A bulk donor with uniaxial chiral spin–orbit coupling, in a Zeeman field

In effective atomic units, H = ½p² + 0.4(σ_xp_x + σ_yp_y) + 0.2σ_zp_z − ½σ_z − 1/r, with Pauli matrices σ. Enclose E, the lowest level with J_z = L_z + σ_z/2 = 1/2, in the 3D continuum.

Bounds are rounded outwards (lower ones down, upper ones up), and each ε up to which W ≥ 0 is proved is rounded down. Gaps and percentages come from the printed numbers.

Without the attraction, H₀ has the lowest band ½p² − √((0.4p_x)² + (0.4p_y)² + (0.2p_z − 0.5)²). At its minimum the spin lies along the field, and the energy is E₀ = −0.2²/2 − 0.5 = −0.52.

Absorbing the coupling into a matrix gauge field costs at most (0.04 + 0.16 + 0.16)/2, so the diamagnetic inequality gives E ≥ −0.5 − 0.18 − 0.5 = −1.18. Giving 0.395p² to the attraction puts its lowest level in this sector, n = 1, at −0.5/0.79. Then the band of H₀ − 0.395p² starts at −0.4²/0.42 − 0.21·0.5²/0.24 = −403/672. Together, E ≥ −1.2327. From above, the trial function e^(−λr) with nℓ, m, spin = 1s, 0, ↑ has ⟨H⟩ = 0.5λ² − λ − 0.5, and λ = 1 gives E ≤ −1.

To prove E ≥ ε, show that H − ε has no negative eigenvalue. For a share t of the kinetic energy, write H − ε = [t(p² + λ²)/2 − 1/r] + W. The bracket is diagonal in the Sturmians, which are Coulomb functions with the common exponent λ and ⟨1/r⟩ = 1, here times i^ℓ. Its entries are tλn − 1, with n = radial nodes + ℓ + 1, so only the first few are negative. If W ≥ 0, then W ≥ WP(PWP)⁻¹PW for any projector P (Aronszajn), and with P on a few Sturmians that leaves a finite matrix. For one function φ, with w = ⟨s, Wφ⟩ on each Sturmian s, the determinant changes sign, so that one negative eigenvalue is lifted, if ⟨φ, Wφ⟩ + Σw²/(tλn − 1) < 0. Sturmians left out of a table have w = 0.

Take t = 0.74, λ = 1.2 and ε = −1.12. Then the band of H₀ − 0.37p² starts at −0.2²/0.52 − 0.5 = −15/26. That is at least ε + tλ²/2 = −0.5872, so W ≥ 0. For the single Sturmian φ with nℓ, m, spin = 1s, 0, ↑,
  Wφ = [0.312/r + 0.4 + 0.4(σ_xp_x + σ_yp_y) + 0.2σ_zp_z − ½σ_z]φ.
The table has each operator's element between s and φ at λ = 1. By scaling, w is their sum with the weights 0.4/1.2 ≈ 0.333333, 0.4, 0.2 and −0.5/1.2 ≈ −0.416667, plus 0.312 for s = φ.
s (nℓ, m, spin) | overlap | σ_xp_x + σ_yp_y | σ_zp_z | σ_z | w | tλn − 1 | w²/(tλn − 1)
1s, 0, ↑ | 1 | 0 | 0 | 1 | 0.22867 | −0.112 | −0.46687
2s, 0, ↑ | −√2/2 | 0 | 0 | −√2/2 | 0.058926 | 0.776 | 0.0044746
2p, 1, ↓ | 0 | −1 | 0 | 0 | −0.40000 | 0.776 | 0.20619
2p, 0, ↑ | 0 | 0 | √2/2 | 0 | 0.14142 | 0.776 | 0.025773
The last column and ⟨φ, Wφ⟩ = 0.22867 add up to −0.0018 < 0. That lifts the bracket's only negative entry, so E ≥ −1.12.

A mixture φ = Σ c·s does better, at t = 0.62, λ = 1.3 and ε = −1.081. Then the band of H₀ − 0.31p² starts at −0.2²/0.76 − 0.5 = −21/38. That covers ε + tλ²/2 = −0.5571. With ⟨X⟩ for ⟨s, Xφ⟩ at λ = 1.3,
  w = ⟨s, Wφ⟩ = 0.494·n·c + 0.236⟨1⟩ + 0.4⟨σ_xp_x + σ_yp_y⟩ + 0.2⟨σ_zp_z⟩ − 0.5⟨σ_z⟩.
s (nℓ, m, spin) | c | ⟨1⟩ | ⟨σ_xp_x + σ_yp_y⟩ | ⟨σ_zp_z⟩ | ⟨σ_z⟩ | w | tλn − 1 | w²/(tλn − 1)
1s, 0, ↑ | 20 | 16.47 | −3.000 | −1.414 | 16.47 | 4.049 | −0.194 | −84.51
2s, 0, ↑ | −2 | −13.96 | 0 | 0 | −13.96 | 1.709 | 0.612 | 4.772
2p, 1, ↓ | 3 | 4.615 | −20.00 | 0 | −4.615 | −1.639 | 0.612 | 4.389
2p, 0, ↑ | −2 | −3.077 | 0 | 14.14 | −3.077 | 1.664 | 0.612 | 4.524
3s, 0, ↑ | 0 | 1.884 | 1.732 | 0.8165 | 1.884 | 0.3587 | 1.418 | 0.091
3p, 1, ↓ | 0 | −2.3077 | 2.8284 | 0 | 2.3077 | −0.5671 | 1.418 | 0.23
3p, 0, ↑ | 0 | 1.5385 | 0 | −2.0000 | 1.5385 | −0.8062 | 1.418 | 0.46
3d, 1, ↓ | 0 | 0 | 2.8284 | −3.0000 | 0 | 0.5314 | 1.418 | 0.20
3d, 0, ↑ | 0 | 0 | 2.4495 | −2.3094 | 0 | 0.5179 | 1.418 | 0.19
Here Σ cw = 69.32 and the last column sums to −69.65. Their total is negative, so E ≥ −1.081.

Now P takes all Sturmians with n ≤ N. The upper bound is Rayleigh–Ritz's in the same shells, with its own λ, and both are checked in interval arithmetic.
N | functions | λ | t | lower | upper | gap/binding | seconds, given λ
1 | 1 | 1.2 | 0.74 | −1.120 | −1.000 | 0.21 | 0.009
2 | 4 | 1.3 | 0.62 | −1.0795 | −1.0765 | 0.0054 | 0.009
3 | 9 | 1.3 | 0.62 | −1.078426 | −1.078311 | 2.1e-4 | 0.009
5 | 25 | 1.3 | 0.62 | −1.078382912 | −1.078382845 | 1.2e-7 | 0.01
The binding energy obeys 0.558382845 ≤ E₀ − E ≤ 0.558382912, and relative gaps use its lower end. The earlier lower bounds fall short of the best upper one by 18% (diamagnetic inequality), 28% (shared kinetic energy), 7.5% (one-function projection) and 0.47% (mixture).

Perturbation theory from −1/2 adds −0.5 at first order, and −0.18 (ℓ = 1) at second order. Its total, −1.180, is below the best lower bound by 18% of the binding energy.

At N = 3 and λ = 1.3, a small t leaves more Sturmians with tλn < 1, and a large t makes W ≥ 0 fail sooner:
t | 1/(tλ) | W ≥ 0 is proved up to ε = | lower
0.06 | 12.8 | −0.5720 | none found
0.2 | 3.85 | −0.6940 | −1.101
0.3 | 2.56 | −0.7821 | −1.07885
0.62 | 1.24 | −1.0766 | −1.078426
0.81 | 0.950 | −1.3035 | −1.304

The best Ritz function's moments (uncertified), with the first trial's in brackets, are ⟨1/r⟩ ≈ 1.07 (1.00), ⟨r⟩ ≈ 1.39 (1.50), ⟨σ_xp_x + σ_yp_y⟩ ≈ −0.306 (0), ⟨σ_zp_z⟩ ≈ −0.181 (0) and ⟨σ_z⟩ ≈ 0.933 (1.00). The weights of ℓ = 0, 1 and 2 are 0.9356, 0.0639 and 4.1e-4.

Other levels, bounded the same way:
sector | level | lower | upper | level − E ≥ | ≤
J_z = −1/2 | 1 | −0.70327 | −0.70326 | 0.37511 | 0.37513
J_z = 3/2 | 1 | −0.67635 | −0.67634 | 0.40203 | 0.40205
J_z = −3/2 | 1 | −0.59581 | −0.59580 | 0.48257 | 0.48259

The sector's lowest level of H + gσ_z is concave in g, and its slope is the mean ⟨σ_z⟩. So the chords between lower bounds at ±g and E ≤ −1.078382845 enclose that mean.
g | lower at g | lower at −g | mean ≥ | ≤
0.1 | −0.986008847 | −1.172338641 | 0.923 | 0.940
0.01 | −1.069065293 | −1.087716147 | 0.9317 | 0.9334
0.002 | −1.076518121 | −1.080248326 | 0.93236 | 0.93275